The electric field gradient at O5 in dinitrogen tetroxide from density matrices under an energy cap

Dinitrogen tetroxide, N₂O₄, has the SMILES [O-][N+](=O)[N+](=O)[O-], whose order numbers its heavy atoms. It is held planar, with these (y, z) in Å and their images under y → −y and z → −z: O1 (1.10, −1.35), N2 (0, −0.89). Ĥ is the Coulomb Hamiltonian of 8 electrons (38 more are frozen) in 8 orbitals: 4b₃g² 1b₁g² 1au² 6ag² of Hartree–Fock (RHF) in cc-pVDZ, and the lowest 4 of the 7 virtual combinations closest to the STO-3G space. Its rounded integrals define a finite-basis problem, not the continuum one. Energies are in mEh, with totals counted from E(RHF) = −408.062 Eh. The Fock levels are 4b₃g −541, 1b₁g −530, 1au −519, 6ag −466, 2b₃u 75, 6b₁u 83, 2b₂g 134 and 7ag 564. Percentages are uncertified weights of vectors in excitations i → a of the RHF determinant (only the largest are listed).

ψ is the lowest of 252 ¹Ag states (in D₂h), and A is the electric field gradient at O5, Σq(3x² − r²)/r⁵ over all other charges q, about that nucleus, averaged over its D₂h images (in a.u.). Operators are projected on these states. Enclose ⟨A⟩ in ψ by semidefinite programs over the 187 elements of the one- and two-electron density matrices, given the electron number N, the spin S and an upper bound U on the energy. Bounds are rounded outwards. Widths are taken from the printed bounds; other table entries, intermediate steps and diagnostics use unrounded values.

The one-electron matrix of A has the rounded eigenvalues −0.85, −0.823, −0.771, −0.687, 0.28, 0.344, 0.493, 0.519, and the nuclei and frozen electrons add 1.906. Filling the unrounded ones from either end with 4 pairs gives A₋ = −4.36 ≤ A ≤ A₊ = 5.19. Shell by shell, RHF gives 1.9062 (nuclei and frozen electrons) + 2×0.4935 (4b₃g) − 2×0.8226 (1b₁g) − 2×0.8500 (1au) + 2×0.3751 (6ag) ≈ 0.298. Every state has ⟨O†O⟩ ≥ 0 for O ~ aa (D), a†a† (Q) and a†a (G), and ⟨O†O + OO†⟩ ≥ 0 for aaa (T1) and a†aa (T2). For O ~ a†a that keep its spin and spatial symmetry, the eigenstate ψ also obeys 1 Brillouin equation ⟨[Ĥ, O]⟩ = 0 (B) and, being the lowest, stability, ⟨[O†, [Ĥ, O]]⟩ ≥ 0 (St). So ⟨A⟩ lies between the extremes of A over all density matrices that pass these tests and have ⟨Ĥ⟩ ≤ U; no gap is needed. With U = −89.48, from full CI, verified dual solutions give these intervals, whose widths are in units of 0.0105, the distance from RHF's 0.2980 to the uncertified true 0.3085:
conditions | largest block | seconds | energy ≥ | ⟨A⟩ | width
D and occupations ≤ 2 | 9 | 0.097 | −2550 | [−4.36, 3.89] | 790
DQ | 9 | 0.11 | −694 | [−1.88, 1.60] | 330
DQG | 10 | 0.19 | −94.3 | [0.258, 0.336] | 7.4
DQG + B | 10 | 0.20 | −94.3 | [0.260, 0.333] | 7.0
DQG + T1 + T2 | 68 | 2.8 | −90.16 | [0.298, 0.316] | 1.7
DQG + T1 + T2 + B | 68 | 2.7 | −90.16 | [0.300, 0.313] | 1.2

B removes 6.4% of the DQG width. It cannot raise the energy bound, since the relaxed set is closed under orbital rotations. T1 and T2 take the distance from that bound to U from 4.82 to 0.68, for which a square-root law predicts a width of 0.078×√(0.68/4.82) ≈ 0.029; it is 0.018. Keeping occupations between 0 and 2, DQG + B gives [0.16, 0.36] without D, [0.19, 0.38] without Q and [−1.88, 1.59] without G.

On states of this N and S, with the squares O†O sorted by O's spin, the DQG certificates read, with rounded multipliers, A − 0.258 ⪰ 0.00727(U − Ĥ) + squares, whose mean in ψ includes 54% from singlet G, 13% from singlet D and 11% from triplet G; and 0.336 − A ⪰ 0.00450(U − Ĥ) + squares, whose mean in ψ includes 50% from singlet G, 13% from singlet Q and 11% from triplet G. DQG's extreme one-electron density matrices (uncertified) differ most in:
element | of A | at the minimum | in ψ | at the maximum
6ag–7ag | 0.067 | −0.009 | 0.014 | 0.058
6ag | 0.375 | 1.914 | 1.952 | 1.949
2b₃u | −0.771 | 0.131 | 0.085 | 0.101
1au | −0.85 | 1.923 | 1.924 | 1.894
The minimum has |⟨[Ĥ, O]⟩| = 35 for the rotation of 6ag into 7ag, and a violated doublet T2 condition, led by a†(2b₂g) a(6b₁u) a(6ag). The maximum has |⟨[Ĥ, O]⟩| = 61 for the rotation of 6ag into 7ag, and a violated doublet T2 condition, led by a†(4b₃g) a(6ag) a(6b₁u).

Looser caps give these intervals, beside the extremes over genuine states under the same cap:
cap U | all ¹Ag states (uncertified) | DQG | DQG + B | DQG + B + St
none | – | [−4.36, 5.19] | [−4.36, 5.19] | [−4.36, 5.19]
0 (RHF) | [−0.22, 0.60] | [−0.32, 0.71] | [−0.32, 0.70] | [−0.32, 0.70]
−84.3 (CISD) | [0.273, 0.331] | [0.22, 0.36] | [0.22, 0.36] | [0.22, 0.36]
−89.48 (full CI) | [0.3076, 0.3094] | [0.258, 0.336] | [0.260, 0.333] | [0.260, 0.333]

The RHF value, 0.29796, is first excluded by DQG + T1 + T2, and DQG + T1 + T2 + B proves that correlation in this space raises ⟨A⟩ by 0.002 to 0.016 a.u. ⟨A⟩ is positive, as DQG is the first to prove.